Relaxation rate of a birth–death process with stimulated and spontaneous emission

A count n = 0, 1, 2, … rises by one at rate b(n) = (n + 1) (stimulated and spontaneous emission) and falls by one at rate d(n) = 2n + 0.5n/(n + 6) (decay + Michaelis–Menten removal). Bound the generator's gap Δ, with no cut-off on n.

Bounds are rounded outwards (lower ones down, upper ones up), and the constant B in Hardy's inequality is rounded up. Percentages come from the printed bounds.

For any observable f, the differences f(n+1) − f(n) decay under a tridiagonal matrix whose row n is −d(n), a(n) = b(n) + d(n+1), −b(n+1). Constants drop out, so its lowest level is Δ. A positive trial vector with successive ratios v(n) gives Chen's Barta-type bound Δ ≥ inf κ(n), κ = a(n) − d(n)/v(n−1) − b(n+1)v(n).
With v = 1, κ = (n² + 13n + 45)/[(n + 6)(n + 7)], and runs 15/14, 59/56, 25/24, 31/30, 1.03, 45/44, …. Its infimum is the limit n → ∞, so Δ ≥ 1.

From π(n+1)/π(n) = b(n)/d(n+1), the equilibrium π runs 0.5156, 0.2489, 0.1207, 0.0587, 0.0286, 0.0140, 0.0069, 0.0034, …, with median 0. Hardy's inequality gives Δ ≥ 1/(4B), where B is the largest product of a tail's probability and the resistance Σ1/(πb) between it and the median. From the unrounded π, the largest is 0.4844 × 1.940 for n ≥ 1. So Δ ≥ 1/(4 × 0.94) ≥ 0.265.

To force κ ≥ x, take p(n) = b(n+1)v(n) from the pivots p(n) = a(n) − x − b(n)d(n)/p(n−1):
n | b | d | a | p at x = 1.04, rounded down | at 1.05, up
0 | 1 | 0 | 43/14 | 2.031 | 2.022
1 | 2 | 29/14 | 6.125 | 3.045 | 3.027
2 | 3 | 4.125 | 55/6 | 4.062 | 4.029
3 | 4 | 37/6 | 12.2 | 5.087 | 5.028
4 | 5 | 8.2 | 335/22 | 6.127 | 6.023
5 | 6 | 225/22 | 18.25 | 7.194 | 7.012
6 | 7 | 12.25 | 553/26 | 8.309 | 7.991
7 | 8 | 371/26 | 170/7 | 9.507 | 8.951
8 | 9 | 114/7 | 27.3 | 10.84 | 9.876
9 | 10 | 18.3 | 30.3125 | 12.39 | 10.74
10 | 11 | 20.3125 | 1133/34 | 14.24 | 11.47
11 | 12 | 759/34 | 109/3 | 16.48 | 11.93
12 | 13 | 73/3 | 1495/38 | – | 11.78
13 | 14 | 1001/38 | 42.35 | – | 9.994
14 | 15 | 28.35 | 635/14 | – | 1.757
15 | 16 | 425/14 | 532/11 | – | −229.1
As p(11) ≥ (5/4)b(12), continue with v = 5/4. Then κ(12 + j) − 1.04 ≥ (15j³ + 691j² + 10102j + 45672)/[100(j + 18)(j + 19)] ≥ 0, so Δ ≥ 1.04. The pivot −229.1 shows that a finite block has a level at or below 1.05, so Δ ≤ 1.05.

The same two tests, with x optimized:
pivots kept | tail v | Δ ≥ | Δ ≤ | width over the best upper bound | seconds
3 | 51/50 | 1.035 | 1.63 | 57% | 0.07
7 | 51/50 | 1.0447 | 1.134 | 8.5% | 0.08
10 | 51/50 | 1.04723 | 1.069 | 2.1% | 0.07
14 | 51/50 | 1.04796 | 1.0506 | 0.25% | 0.08
17 | 51/50 | 1.04804 | 1.04852 | 0.046% | 0.07
21 | 51/50 | 1.04806 | 1.04811 | 0.0048% | 0.06
24 | 51/50 | 1.04806 | 1.04807 | <0.001% | 0.08

So 1.04806 ≤ Δ ≤ 1.04807, a width of under 0.001% of the upper bound. Hardy reaches 25% of that bound, and v = 1 reaches 95%. The test function n has ⟨b⟩/Var n ≈ 1.94/1.86, about 1.00 times that bound (uncertified).